Weighted clusters for the spin-1/2 Heisenberg model in a field on the stacked kagome lattice, J = (0.3, 1), h = 1.2

Spins 1/2 sit on the infinite stacked kagome lattice (identical layers directly above each other). Its 3D cell has three sites (A1 to A3), and A2(0,1,0) is A2 shifted by (0,1,0) cells. Each cell's nine bonds form two symmetry classes:
class 1, J₁ = 0.3: A1–A2, A1–A2(0,1,0), A1–A3, A1–A3(−1,1,0), A2–A3, A2–A3(−1,0,0) (in a layer, making sheets)
class 2, J₂ = 1: A1–A1(0,0,1), A2–A2(0,0,1), A3–A3(0,0,1) (between layers, making chains)
H = Σ J Sᵢ·Sⱼ − h Σ Sᶻᵢ counts each bond once, with h = 1.2 and ħ = 1. Bound the ground-state energy per site, e.

Bounds are rounded outwards (lower ones down, upper ones up). Gaps and percentages come from the printed numbers.

Let c₁, c₂ be the means of ⟨S·S⟩ over each class and m that of ⟨Sᶻ⟩ over the sites. Then e = 0.6 c₁ + c₂ − 1.2 m. Let each bond take the field 0.375 |J| from each end. One bond splits by its total Sᶻ, with levels −0.225, 0.075, −0.0375, 0.1875 in class 1; −0.75, 0.25, −0.125, 0.625 in class 2. Term by term, e ≥ −2 × 0.225 − 0.75 = −1.2000.

Any state bounds e from above. These repeat a unit along the given cell vectors, perhaps with commuting or disjoint gates on top, so that interval arithmetic can evaluate them on the infinite lattice.
optimized unit | repeated by | e ≤
six unentangled spins | (1,0,0) (0,1,0) (0,0,2) | −0.4491
six spins with 18 commuting gates exp(−iθSᶻSᶻ), one a bond, in local axes | (1,0,0) (0,1,0) (0,0,2) | −0.5356
one 12-site and one 6-site cluster | (1,0,2) (1,−1,−2) (0,1,−2) | −0.5317
one 12-site cluster joined by three 4-site gates | (1,0,0) (0,1,2) (0,1,−2) | −0.5506

For Anderson's cluster bound, spread one cell's total couplings, 1.8 for c₁, 3 for c₂ and −3.6 for m, over the matching terms in a cluster, to make an operator W. Averaged over its symmetry copies, ⟨W⟩ = 3e in the ground state, so e ≥ λ/3 for its lowest eigenvalue λ. The weights can be tuned, and other terms added with weights that cancel over equivalent places, since neither changes that average. These are six of 42 clusters tried with tuned weights, each the best trade-off of bound and simplicity in its size range, except IV, picked as a weaker contrast:
I, a class-1 triangle with two of its twelve neighbours: A1, A2, A3, A2(0,0,1), A2(0,0,−1)
II, A1 with its six neighbours: A1, A1(0,0,1), A1(0,0,−1), A2, A3, A2(0,1,0), A3(−1,1,0)
III, A1 with its six neighbours and two further sites: A1, A1(0,0,1), A1(0,0,−1), A1(0,0,2), A1(0,0,−2), A2, A3, A2(0,1,0), A3(−1,1,0)
IV, a class-1 triangle with six of its twelve neighbours: A1, A2, A3, A1(0,0,1), A1(0,0,−1), A2(0,0,1), A2(0,0,−1), A3(0,0,1), A3(0,0,−1)
V, a square with six of its 14 neighbours and two further sites: A1, A2, A2(0,0,1), A1(0,0,1), A3, A3(0,0,1), A3(0,0,−1), A3(0,0,2), A1(0,0,−1), A2(0,0,−1), A1(0,0,2), A2(0,0,2)
VI, a class-2 bond with its ten neighbours and two further sites: A1, A1(0,0,1), A1(0,0,−1), A1(0,0,2), A1(0,0,−2), A1(0,0,3), A2, A3, A2(0,1,0), A2(0,0,1), A3(0,0,1), A2(0,1,1), A3(−1,1,0), A3(−1,1,1)

The table has certified lower bounds on e, with the number of free weights in brackets. The gap is from a row's best bound to the best trial state's energy, relative to that energy's magnitude, 0.5506.
cluster | sites | bonds by class | equal weights | tuned weights | added pair terms | added three-site terms | gap | seconds
I | 5 | 3+2 | −0.8732 | −0.6569 (3) | −0.6541 (5) | −0.6538 (6) | 19% | 0.1
II | 7 | 6+2 | −0.9317 | −0.6458 (3) | −0.6420 (5) | −0.6419 (6) | 17% | 0.6
III | 9 | 6+4 | −0.7480 | −0.6157 (5) | −0.6075 (11) | −0.6060 (20) | 10% | 2
IV | 9 | 9+6 | −0.6893 | −0.6397 (2) | −0.6393 (4) | −0.6392 (13) | 16% | 1
V | 12 | 12+9 | −0.6238 | −0.6019 (3) | −0.6016 (9) | −0.6002 (39) | 9.0% | 5
VI | 14 | 12+9 | −0.6811 | −0.5986 (7) | −0.5922 (25) | not run | 7.6% | 17
On VI, tuned weights close 63% of the gap from −0.6811 and added pair terms 4.9%.

Number the sites of V from 1 to 12. Each row's terms share its weight evenly.
for | terms | equal weight | mean in a ground state of that W | tuned weight
c₁ | 1–2, 1–5, 2–5, 3–4, 3–6, 4–6 | 0.9 | −0.106 | 1.63
c₁ | 7–9, 7–10, 8–11, 8–12, 9–10, 11–12 | 0.9 | −0.071 | 0.17
c₂ | 1–4, 2–3, 5–6 | 1 | −0.436 | 1.38
c₂ | 1–9, 2–10, 3–12, 4–11, 5–7, 6–8 | 2 | −0.338 | 1.62
m | 1, 2, 3, 4, 5, 6 | −1.8 | 0.089 | −2.84
m | 7, 8, 9, 10, 11, 12 | −1.8 | 0.244 | −0.76
Equal weights let m be 0.089 on site 1 but 0.244 on the equivalent site 7. Tuning gives these two terms the weights −0.47 and −0.13, and both means become 0.122 in a mixture of the tuned W's lowest states. For total Sᶻ = −1, 0, 1, 2, 3, W's lowest levels are −1.5092, −1.7750, −1.8060, −1.8051, −1.7740, and no other sector goes below the least of them. With these rounded weights, interval Cholesky factorization proves W ≥ −1.8061, so e ≥ −0.6021. The table's −0.6019 comes from a separate certificate, with the weights tuned to seven decimals.

That optimum still tells apart operators that the lattice makes equivalent. Added terms equalize the set below, the best of up to four tried, using one of the six further free weights.
added terms | mean beforehand | weight
Sᶻ₁Sᶻ₃, Sᶻ₁Sᶻ₆, Sᶻ₂Sᶻ₆, Sᶻ₃Sᶻ₅, Sᶻ₂Sᶻ₄, Sᶻ₄Sᶻ₅ | 0.035 | 0.281
Sᶻ₁Sᶻ₇, Sᶻ₁Sᶻ₁₀, Sᶻ₂Sᶻ₇, Sᶻ₃Sᶻ₈, Sᶻ₄Sᶻ₈, Sᶻ₄Sᶻ₁₂, Sᶻ₂Sᶻ₉, Sᶻ₅Sᶻ₉, Sᶻ₅Sᶻ₁₀, Sᶻ₃Sᶻ₁₁, Sᶻ₆Sᶻ₁₁, Sᶻ₆Sᶻ₁₂ | 0.029 | −0.281
The six earlier weights are now 1.666, 0.134, 1.39, 1.61, −2.874, −0.726. With this rounding, W ≥ −1.8050, so e ≥ −0.6017, a gain of 0.0004. The table's −0.6016 comes from a separate certificate, with all nine free weights tuned to seven decimals.

The best lower bound is the table's entry for VI with added pair terms, whose certificate isn't printed. So −0.5922 ≤ e ≤ −0.5506, which is 0.1015 to 0.1431 below the unentangled state's −0.4491. Diagonalizing 12 sites with periods (1,0,1) (1,−1,−1) (0,1,−2) gives an uncertified −0.5614.
uncertified mean | optimum of cluster VI | best trial state | difference × coefficient in e
c₁ | −0.1102 | −0.0597 | 0.0303
c₂ | −0.3741 | −0.3449 | 0.0292
m | 0.1266 | 0.1416 | −0.0180
The last column adds up to 0.0415, which differs from cluster VI's gap of 0.0416 owing to rounding.

Retuning cluster V, without added terms, at other values of h gives these bounds, beside its uncertified means:
h | e ≥ | c₁ | c₂ | m
0.45 | −0.5503 | −0.14 | −0.46 | 0.02
0.7 | −0.5589 | −0.14 | −0.44 | 0.05
0.95 | −0.5769 | −0.13 | −0.42 | 0.08
1.45 | −0.6382 | −0.10 | −0.34 | 0.17
1.7 | −0.6832 | −0.08 | −0.29 | 0.20
2.2 | −0.8038 | −0.04 | −0.23 | 0.25
Used as a trial state at another h, the original ground state has energy e + (−m)(h − 1.2), which can't be below that row's bound. Since e ≤ −0.5506, h = 2.2 gives m ≤ (−0.8038 + 0.5506)/(−1) ≤ 0.254 and h = 0.45 gives m ≥ (−0.5503 + 0.5506)/0.75 ≥ 0.000.